A strict-correlation bound on the ground state of four electrons hopping on 8 sites of a square lattice

A finite lattice model has four spin-½ electrons, at most two per site. The sites are A (0,0), B (1,0), C (2,0), D (0,1), E (1,1), F (2,1), G (0,2), H (1,2):

  A B C
  D E F
  G H

The softened Coulomb pair energy 300/√(r² + 4) is rounded to w = 134, 122, 106, 100, 87 at squared distances r² = 1, 2, 4, 5, 8. A pair on one site has w = 150. A neutralizing background, −(1/2)Σ_j w_ij, gives the rounded site energies v = A −476, B −501, C −467, D −501, E −526, F −484, G −467, H −484. With n_i counting the particles on site i, the Hamiltonian is Ĥ = T + Σ v_i n_i + W, where W is the total repulsion and T hops with amplitude −t = −50 along the bonds AB, AD, BC, BE, CF, DE, DG, EF, EH, GH. E₀ is its lowest eigenvalue.

Bounds are rounded outwards (lower ones down, upper ones up). Gaps come from the printed numbers.

The pair energies are
    A   B   C   D   E   F   G   H
A 150 134 106 134 122 100 106 100
B     150 134 122 134 122 100 106
C         150 100 122 134  87 100
D             150 134 106 134 122
E                 150 134 122 134
F                     150 100 122
G                         150 134
H                             150

Upper bounds. Without hopping, the best configuration (list of occupied sites) is ACEG, with repulsion 106 + 122 + 106 + 122 + 87 + 122 = 665 and site energy −1936, so E₀ ≤ −1271. A trial vector from diagonalizing 784 states of least |S_z| gives E₀ ≤ −1652.43, with ⟨n⟩ = A 0.18, B 0.62, C 0.63, D 0.62, E 0.53, F 0.41, G 0.63, H 0.41 (rounding makes them total 4.03). Gaps are relative to the 381.43 that hopping gains.

Lower bounds. For any potential u, Ĥ = (T + Σ (v_i + u_i) n_i) + (W − Σ u_i n_i). The first part describes free fermions, and is at least the sum of its lowest filled levels, which are rounded down here. The second is classical, and is at least its minimum over the 266 configurations.
1. Take u = 0. The filled levels sum to −2·634.71 − 2·552.32 = −2374.06. The classical minimum is 633, at ACFG (tied with ACGH). So E₀ ≥ −1741.06 (gap 23%).
2. Take u = −v, which leaves bare hopping. The filled levels sum to −2·133.82 − 2·70.72 = −409.08. The classical minimum is 665 − 1936 = −1271, at ACEG. So E₀ ≥ −1680.08 (gap 7.2%).
3. Take the mean field of the trial occupations, Σ_{j≠i} w_ij ⟨n_j⟩ + 75⟨n_i⟩, rounded and shifted: u = (33, 31, 0, 31, 64, 32, 0, 32). The filled levels sum to −2·596.07 − 2·535.30 = −2262.74. The classical minimum is 672 − 130 = 542, at AAFH. So E₀ ≥ −1720.74 (gap 18%).
4. Maximize over u, which is Kohn–Sham theory with the strictly correlated functional, and round: u = (0, 31, 4, 31, 59, 20, 4, 20). The filled levels sum to −2·601.72 − 2·535.81 = −2275.06. The classical minimum is 665 − 67 = 598, at ACEG (tied with BCDH, BDFG, BDFH, BEFG and CDEH). So E₀ ≥ −1677.06 (gap 6.5%).

Before u is rounded, mixtures of the free ground states and of the classical minima share one density, A 0.22, B 0.63, C 0.61, D 0.63, E 0.53, F 0.39, G 0.61, H 0.39 (uncertified; rounding makes them total 4.01). The determinant of the filled levels is itself a trial state, with energy at most −1649.4. The gap of 24.63 has two sources: the trial vector lies 2.48 above step 4's sum of levels and 22.15 above its classical minimum. Eight of the vector's likeliest configurations are
configuration | repulsion W | Σu | W − Σu above its minimum | probability
BCDG | 134 + 122 + 100 + 100 + 87 + 134 = 677 | 70 | 9 | 0.033
BCDH | 134 + 122 + 106 + 100 + 100 + 122 = 684 | 86 | 0 | 0.027
BDFG | 122 + 122 + 100 + 106 + 134 + 100 = 684 | 86 | 0 | 0.027
BCEG | 134 + 134 + 100 + 122 + 87 + 122 = 699 | 98 | 3 | 0.023
CDEG | 100 + 122 + 87 + 134 + 134 + 122 = 699 | 98 | 3 | 0.023
BCGH | 134 + 100 + 106 + 87 + 100 + 134 = 661 | 59 | 4 | 0.021
CDFG | 100 + 134 + 87 + 106 + 134 + 100 = 661 | 59 | 4 | 0.021
BDFH | 122 + 122 + 106 + 106 + 122 + 122 = 700 | 102 | 0 | 0.020

Changing the hopping, with u optimized anew and each gap relative to that hopping's gain:
t | E₀ ≥, with u = 0 | E₀ ≥, best u | E₀ ≤ | gap
3 | −1423.8 | −1294.23 | −1281.86 | 114%
8 | −1439.5 | −1334.42 | −1316.27 | 40%
30 | −1584.1 | −1513.67 | −1490.22 | 11%
50 | −1741.1 | −1677.06 | −1652.43 | 6.5%
80 | −1982.9 | −1922.20 | −1896.94 | 4.0%
300 | −3778.3 | −3721.51 | −3695.46 | 1.1%